Ground state of a quantum graph with four independent loops and three Dirichlet ends

The wires are AB, BE, CG, HO of length 1; BD, CF, DG, EF, DO, FO of length 2; AC, AG, EH, FH of length 4. On each, the Hamiltonian is −d²/dx². At an end marked O, ψ = 0. At the vertices A to H, ψ is continuous and its outgoing slopes add up to zero. Bound the lowest level λ₁.

Bounds are rounded outwards (lower ones down, upper ones up), and the tabulated energies are rounded up. Gaps come from the printed bounds.

The total length is 32, and every point has two routes to O that share no wire, so rearrangement onto an interval gives λ₁ ≥ π²/1024 ≥ 0.00963.

The torsion function w solves −w″ = 1. Its vertex values, named after the vertices, obey Σ(own − neighbour's)/ℓ = Σℓ/2, summed over a vertex's wires, of lengths ℓ:

6A − 4B − C − G = 18
−2A + 5B − D − 2E = 4
−A + 7C − 2F − 4G = 14
−B + 3D − G = 6
−4B + 7E − 2F − H = 14
−2C − 2E + 7F − H = 20
−A − 4C − 2D + 7G = 14
−E − F + 6H = 18

So (A, B, C, D, E, F, G, H) = (4018, 3549, 3720, 2703, 3231, 2571, 3744, 1375)/136.

wire | ℓ | w, with x from the first end | maximum | ∫w | ∫w²
AB | 1 | 2009/68 − 401x/136 − x²/2 | 29.54 at A | 27.90 | 779.58
AC | 4 | 2009/68 + 395x/272 − x²/2 | 30.60 at x = 395/272 | 119.13 | 3550.86
AG | 4 | 2009/68 + 407x/272 − x²/2 | 30.66 at x = 407/272 | 119.48 | 3571.67
BD | 2 | 3549/136 − 287x/136 − x²/2 | 26.10 at B | 46.64 | 1094.01
BE | 1 | 3549/136 − 125x/68 − x²/2 | 26.10 at B | 25.01 | 625.95
CF | 2 | 465/17 − 877x/272 − x²/2 | 465/17 at C | 46.92 | 1112.87
CG | 1 | 465/17 + 23x/34 − x²/2 | 27.58 at x = 23/34 | 27.52 | 757.60
DG | 2 | 159/8 + 1313x/272 − x²/2 | 468/17 at G | 48.07 | 1165.22
EF | 2 | 3231/136 − 97x/68 − x²/2 | 23.76 at E | 43.33 | 942.65
EH | 4 | 3231/136 − 24x/17 − x²/2 | 23.76 at E | 73.07 | 1398.26
FH | 4 | 2571/136 − 27x/136 − x²/2 | 18.90 at F | 63.36 | 1030.91
DO | 2 | 159/8 − 143x/16 − x²/2 | 159/8 at D | 493/24 | 276.86
FO | 2 | 2571/136 − 2299x/272 − x²/2 | 18.90 at F | 19.57 | 251.12
HO | 1 | 1375/136 − 1307x/136 − x²/2 | 10.11 at H | 5.14 | 34.92

For a positive function, the least value of −w″/w is a lower bound (Barta), so λ₁ ≥ 1/max w ≥ 0.03261. As a trial state, w gives λ₁ ≤ ∫w/∫w² ≈ 685.7/16592, at most 0.04133.

Grounding one more vertex (ψ = 0 there) gives a lowest level of at most λ₂. The new torsion function peaks at 10.40 for A, 12.27 for B, 11.96 for C, 17.86 for D, 16.34 for E, 18.87 for F, 12.24 for G and 27.33 for H. With A grounded it has B = 42616/7411, C = 76382/7411, D = 53624/7411, E = 64906/7411, F = 67880/7411, G = 73790/7411, H = 44364/7411 and peaks on CF, so Barta gives λ₂ ≥ 0.0961.

With more digits, the energy of w is 685.689/16592.5 ≈ 0.041325, and its variance is 32/16592.5 − 0.041325² ≈ 0.000221. Temple's bound is 0.041325 − 0.000221/(0.0961 − 0.041325), so λ₁ ≥ 0.03729, above Barta's 0.03261. Each further step solves −v″ = w and replaces w by v. The table gives its energy and variance, and Temple's bound both with λ₂ ≥ 0.0961 and with λ₂ ≥ 0.2, which an exact count of levels proves.

step | upper | variance | lower, with 0.0961 | with 0.2 | smaller gap/upper | time so far
1 | 0.04133 | 0.000221 | 0.03729 | 0.03993 | 3.4% | <1 ms
2 | 0.0407435 | 3.6×10⁻⁶ | 0.040678 | 0.040720 | 0.058% | 2 ms
3 | 0.040722865 | 1.396×10⁻⁷ | 0.04072034 | 0.04072198 | 0.0022% | 4 ms
4 | 0.0407220324 | 5.7×10⁻⁹ | 0.040721929 | 0.040721996 | 8.9×10⁻⁵% | 6 ms